Boundary terms in a cluster bound for the periodic Anderson model on the simple hexagonal lattice at n = 8/5

Spin-½ electrons move on an infinite three-dimensional lattice. Each site i also has a second orbital, labelled i′. The bond vectors, in the lattice basis, are of two types:
  α: (1,0,0), (0,1,0), (1,1,0), with t = 1
  β (between layers): (0,0,1), with t = 0.25
Each site has eight bonds.

  H = −Σ_bonds t T_ij + Σ_sites [U₂ d_i′ − v T_ii′],

with T_ij = Σ_σ (c†_iσ c_jσ + h.c.), n_i = n_i↑ + n_i↓ and d_i = n_i↑ n_i↓. Here U₂ = 8 and v = 1. There are n = 8/5 electrons per site, and e is the ground-state energy per site.

Take the cluster 000 001 010, with sites numbered 1 to 3 in that order. Sites are named by position, so 100 is the site at (1,0,0). Which equalities between the means of equivalent operators raise its lower bound on e most, starting from equal weights?

Bounds are rounded outwards (lower ones down, upper ones up). Gaps and percentages come from the printed numbers.

Averaging a ground state over the lattice's symmetries keeps its energy and gives equivalent terms equal means. So if a cluster operator h has the same total coefficient, for each type of term, as one cell of H − μ Σ (n_i + n_i′), then e − 1.6μ = ⟨h⟩, which is at least the lowest level λ of h over all sectors of particle number and Sᶻ. Each bound has its own best μ, and a cluster's means refer to a mixture of the lowest states of h with the right density. The cluster has the bonds α 13, β 12. Equal weights give
  h = −(1/3)(T_11′ + T_22′ + T_33′) − 3 T_13 − 0.25 T_12 + (8/3)(d_1′ + d_2′ + d_3′) − μ[(1/3)(n_1 + n_1′ + n_2 + n_2′ + n_3 + n_3′)],
and e ≥ −6.6255 at μ ≈ −0.08. The largest sector has 400 states. Some of the means that should agree are (uncertified)
  T_11′ 0.280, T_22′ 1.602, T_33′ 0.302;
  n_1 0.994, n_2 1.430, n_3 0.998;
  n_1′ 0.433, n_2′ 0.552, n_3′ 0.394.

Upper bounds come from trial states. Uncorrelated sites, filled at random so as to minimize just the on-site terms, have energy about −1.3139. A Hartree–Fock state (local spins up to 0.33 per orbital, a net spin of 0.21 per site) gives e ≤ −2.5707. Separate rods holding 1/2 of the bonds, in matrix-product states of bond dimension 50, give e ≤ −2.3049. A gap is the distance from a lower bound to −2.5707, relative to the energy −1.3139 + 2.5707 = 1.2568 gained over the uncorrelated sites.

If operators F and G are equivalent in the lattice, a multiple of F − G may be added to h, and the best one forces ⟨F⟩ = ⟨G⟩. We write X_ij = Σ_σ (c†_iσ c_jσ + h.c.) n_i,−σ and Y_ij = Σ_σ (c†_iσ c_jσ + h.c.)(n_i,−σ − n_j,−σ)². For the five types of operator whose means disagree most, among simple ones on up to three orbitals, imposing just the most violated relation gives
  Y_22′ − Y_11′, with mean 1.439: e ≥ −6.4500;
  T_22′ − T_11′, with mean 1.322: e ≥ −6.2682;
  X_22′ − X_11′, with mean 1.224: e ≥ −6.4525;
  n_1 T_22′ − n_2 T_11′, with mean 1.189: e ≥ −6.4135;
  n_3 T_22′ − n_2 T_33′, with mean 1.171: e ≥ −6.4267.
Each step below makes such trials and keeps the best, reoptimizing all coefficients. An arrow is a translation, and ~ another symmetry.
step | F | G | their sites | ⟨F⟩, ⟨G⟩ before | both after | lower bound | its rise as a share of the starting gap
1 | T_22′ | T_11′ | 001 → 000 | 1.602, 0.280 | 0.471 | −6.2682 | 8.8%
2 | T_2′3 | T_23′ | 001 010 ~ 001 010 | −0.007, −0.929 | −0.079 | −6.2548 | 0.3%
3 | n_3′ T_13 | n_1′ T_13 | 010 000 ~ 000 010 | 1.115, 0.824 | 0.966 | −6.2539 | 0.02%
4 | n_2 | n_3 | 001 → 010 | 1.476, 0.989 | 0.986 | −6.2538 | 0.002%

Steps 2 and 3 bring in operators that h did not contain. Rounded to three decimals, the final certificate, at μ = 0.002, adds to h
  0.335(T_22′ − T_11′) + 0.026(T_2′3 − T_23′) + 0.006(n_3′ T_13 − n_1′ T_13) + 0.001(n_2 − n_3).
With 0, 1, 2, … electrons the lowest levels are about 0.00, −3.10, −6.20, −6.256, −6.257, −6.257, −6.256, −6.17, −4.01, −1.39, 1.28, 4.59, 7.99. The proved minimum gives e ≥ −6.2575 + 0.002 × 1.6 = −6.2543. A separate certificate, not shown, has less rounded coefficients, and its own minimum over all particle numbers gives −6.2538.

Optimizing the weights of H's terms imposes 8 relations and gives −6.2492. Whole families (on any orbitals, primed or not), with S_i the spin at i, P_ij = c†_i↑ c†_i↓ c_j↓ c_j↑ + h.c., S_ij = ½ c†_i σ c_j + h.c. (σ being the Pauli matrices) and R_kij = c†_k↑ c†_k↓ (c_i↓ c_j↑ + c_j↓ c_i↑) + h.c., add to that:
family | more relations | lower bound | share of that gap closed
+ n_k T_ij | 18 | −6.2280 | 0.6%
+ T_ij | 3 | −6.2281 | 0.6%
+ d_k T_ij | 18 | −6.2302 | 0.5%
+ X_ij | 16 | −6.2369 | 0.3%
+ S_k·S_ij | 18 | −6.2375 | 0.3%
+ n_k S_i·S_j | 18 | −6.2389 | 0.3%
+ R_kij | 18 | −6.2404 | 0.2%
+ Y_ij | 5 | −6.2412 | 0.2%
+ d_k S_i·S_j | 18 | −6.2413 | 0.2%
+ S_i·S_j | 5 | −6.2428 | 0.2%
+ n_i n_j | 5 | −6.2430 | 0.2%
+ n_i d_j | 16 | −6.2440 | 0.1%
+ n_k n_i n_j | 6 | −6.2442 | 0.1%
+ the families on up to two orbitals together | 62 | −6.2270 | 0.6%
The first eight families' largest mismatches at the optimized weights are n_2 T_2′3 0.036 against n_3 T_23′ −0.928; T_2′3 0.029 against T_23′ −0.916; d_2 T_2′3 0.003 against d_3 T_23′ −0.235; X_32′ 0.014 against X_23′ −0.439; S_1′·S_22′ 0.179 against S_2′·S_11′ −0.001; n_2 S_2′·S_3 −0.00007 against n_3 S_2·S_3′ −0.254; R_32′3′ 0.004 against R_22′3′ −0.137; Y_2′3 0.014 against Y_23′ −0.472.
The families d_i, P_ij and d_i d_j, with twelve relations in all, gain next to nothing alone and have no row. The last row took 10 s from a warm start, and the four chosen relations reach 93% of its gain over their starting point.

The gap 3.6563 of the best bound splits among the terms of H by the difference of their uncertified means:
term | coefficient per site | mean in the bound | in the best trial state | part of the gap
d_i′ | 8 | 0.0017 | 0.0062 | 0.036
T_ii′ | −1 | 0.4056 | 0.8042 | −0.399
T_ij on α bonds | −3 | 1.9289 | 0.5954 | 4.001
T_ij on β bonds | −0.25 | 0.1917 | 0.1189 | 0.018

Result: −6.2270 ≤ e ≤ −2.5707, a gap of 291%. The lower bound comes from adding the families on up to two orbitals together, by a separate certificate that is not shown.